A sum of squares for two coupled anharmonic coordinates

(a) A particle in two dimensions has H = −∇² + V with V = x⁴ + x³y/2 + x²y² + y⁴ (ħ²/2m = 1). E₀ is its lowest energy. Enclose E₀ between a sum of squares and a Gaussian.
(b) As in (a), with V = x⁴ + x³y + x²y² + y⁴.
(c) As in (a), with V = x⁴ + 2x³y + x²y² + y⁴.

Bounds are rounded outwards (lower ones down, upper ones up). Gaps and percentages come from the rounded numbers as printed.

(a) For any real vector field W, H = ΣAᵢ†Aᵢ + U with Aᵢ = ∂ᵢ + Wᵢ and U = V + div W − |W|². So E₀ ≥ min U.

W = (x, y) has div W = 2 and |W|² = x² + y², so
  U = x⁴ + x³y/2 + x²y² + y⁴ − x² − y² + 2
    = (x² + xy/4 + y²/4 − 1/2)² + (15/16)(−xy/15 + y² − 2/5)² + (13/30)(xy + 3/13)² + 41/26
and E₀ ≥ 41/26 > 1.57.

W = (5x/4 + y/20, x/20 + 5y/4) has div W = 5/2 and |W|² = 313x²/200 + xy/4 + 313y²/200, so
  U = x⁴ + x³y/2 + x²y² + y⁴ − 313x²/200 − xy/4 − 313y²/200 + 5/2
    = (x² + xy/4 + 11y²/24 − 943/1200)² + (455/576)(−66xy/455 + y² − 943/1750)² + (23/5460)(xy + 416/575)² + (1/150)(x + y)² + 75941/46000
and E₀ ≥ 75941/46000 > 1.65.

Upper bound. Let ψ² be Gaussian with covariance C = [[α, κ], [κ, β]] and mean 0, so that its kinetic energy is tr C⁻¹/4. Here ⟨V⟩ = 3α² + 3ακ/2 + αβ + 2κ² + 3β². With α = 1/3, β = 1/3 and κ = 0, E₀ ≤ (3/4 + 3/4) + (1/3 + 1/9 + 1/3) = 41/18 < 2.28.

So 1.65 ≤ E₀ ≤ 2.28, a gap of 28% of the zero-point energy. Numerically (uncertified) E₀ ≈ 2.237. On the same scale the lower bounds 1.57 and 1.65 miss it by 30% and 26%, and the upper by 1.9%.

(b) W = (x, y) has div W = 2 and |W|² = x² + y², so
  U = x⁴ + x³y + x²y² + y⁴ − x² − y² + 2
    = (x² + xy/2 − 1/2)² + (y² − 1/2)² + (3/4)(xy + 1/3)² + 17/12
and E₀ ≥ 17/12 > 1.41.

W = (x + y/12, x/12 + y) has div W = 2 and |W|² = 145x²/144 + xy/3 + 145y²/144, so
  U = x⁴ + x³y + x²y² + y⁴ − 145x²/144 − xy/3 − 145y²/144 + 2
    = (x² + xy/2 + y²/4 − 145/288)² + (15/16)(−2xy/15 + y² − 29/72)² + (7/30)(xy + 25/168)² + 57671/36288
and E₀ ≥ 57671/36288 > 1.58.

Upper bound. Here ⟨V⟩ = 3α² + 3ακ + αβ + 2κ² + 3β². With α = 1/3, β = 1/3 and κ = 0, E₀ ≤ (3/4 + 3/4) + (1/3 + 1/9 + 1/3) = 41/18 < 2.28.

So 1.58 ≤ E₀ ≤ 2.28, a gap of 31% of the zero-point energy. Numerically (uncertified) E₀ ≈ 2.223. On the same scale the lower bounds 1.41 and 1.58 miss it by 37% and 29%, and the upper by 2.6%.

(c) W = (x/2, y/2) has div W = 1 and |W|² = x²/4 + y²/4, so
  U = x⁴ + 2x³y + x²y² + y⁴ − x²/4 − y²/4 + 1
    = (x² + xy − y²/2 − 1/8)² + (3/4)(2xy/3 + y² − 1/4)² + (2/3)(xy + 3/8)² + 27/32
and E₀ ≥ 27/32 > 0.84.

W = (x/2, y) has div W = 3/2 and |W|² = x²/4 + y², so
  U = x⁴ + 2x³y + x²y² + y⁴ − x²/4 − y² + 3/2
    = (x² + xy − y²/4 − 1/8)² + (15/16)(4xy/15 + y² − 17/30)² + (13/30)(xy + 8/13)² + 53/52
and E₀ ≥ 53/52 > 1.01.

W = (x + y/4, x/4 + y) has div W = 2 and |W|² = 17x²/16 + xy + 17y²/16, so
  U = x⁴ + 2x³y + x²y² + y⁴ − 17x²/16 − xy − 17y²/16 + 2
    = (x² + xy − y²/20 − 429/800)² + (399/400)(20xy/399 + y² − 3043/5320)² + (389/3990)(xy + 1671/3112)² + (1/100)(x + 5y/4)² + 3y²/320 + 2113/1556
and E₀ ≥ 2113/1556 > 1.35.

Upper bound. Here ⟨V⟩ = 3α² + 6ακ + αβ + 2κ² + 3β². With α = 1/3, β = 1/3 and κ = −1/12, E₀ ≤ (4/5 + 4/5) + (1/3 − 1/6 + 1/8 + 1/3) = 89/40 < 2.23.

So 1.35 ≤ E₀ ≤ 2.23, a gap of 41% of the zero-point energy. Numerically (uncertified) E₀ ≈ 2.155. On the same scale the lower bounds 0.84, 1.01 and 1.35 miss it by 61%, 53% and 37%, and the upper by 3.5%.